The saturation field of a spin-½ Heisenberg strip with two sites, one pentagon and one hexagon per cell

Each cell n ∈ ℤ has spins aₙ and bₙ of length ½ (ħ = 1), and

H = H₀ − h Sᶻ_total, with H₀ = Σₙ [aₙ·aₙ₊₁ − aₙ·bₙ₊₁ − bₙ·aₙ₊₂].

Bracket h_sat, the least h at which the polarized state is a ground state.

Bounds are rounded outwards (lower ones down, upper ones up), sometimes with a tiny safety margin, but values after ≈ are rounded to the nearest.

The polarized state has ⟨H₀⟩ = 1/4 − 2 × 1/4 = −0.25 per cell. A magnon (one spin lowered by a step) of momentum k costs an eigenvalue of h + T, where the Hermitian matrix T has

T_aa = cos k, T_bb = 1, T_ab = −0.5 (e^(ik) + e^(−2ik)).

With u = cos k, det(h + T) = h² + uh + h − 2u³ + 2.5u − 0.5. This is h(h + 2) at k = 0 and (h − 1)(h + 1) at k = π. Over all k, the largest root in h occurs at k ≈ 0.783π. Below it a magnon lowers the energy, so h_sat ≥ h₁ ≈ 1.120059.

For each spin let ν = ½ − Sᶻ and β = S⁺. Then, summing the quadratic form over sites, H = const + β†(h + T)β + V, with

V = Σₙ [ν(aₙ)ν(aₙ₊₁) − ν(aₙ)ν(bₙ₊₁) − ν(bₙ)ν(aₙ₊₂)].

Magnons attract through ν(aₙ)ν(bₙ₊₁) and ν(bₙ)ν(aₙ₊₂), so h₁ might not suffice.

From above, H is the sum of the translates of

K = a₂·a₃ − a₂·b₃ − b₁·a₃ − h[(1/2) (aᶻ₂ + aᶻ₃) + (1/3) (bᶻ₁ + bᶻ₂ + bᶻ₃)],

whose polarized state lies below all its states with 1, 2, 3 and 4 magnons beyond h ≈ 1.50000, 0.989, 0.706 and 0.464 respectively (no larger number needs more than the highest of these), so h_sat ≤ 1.50001. Adding to K the best terms that cancel between translates gives 1.12006.

So 1.12005 ≤ h_sat ≤ 1.12006, which is within 0.00001 of h₁. The upper bound comes from K with the best terms added, by a separate certificate that is not printed.

With coupling g on aₙ·bₙ₊₁ + bₙ·aₙ₊₂, the cluster b₁…b₄ confirms each h₁ as h_sat to 0.00001:

g | h₁ | reached at
−0.25 | 1.75 | k = π
−0.5 | 1.5 | k = π
−1.5 | 0.9876 | k ≈ 0.729π
−2 | 0.9245 | k ≈ 0.709π
−3 | 0.8636 | k ≈ 0.692π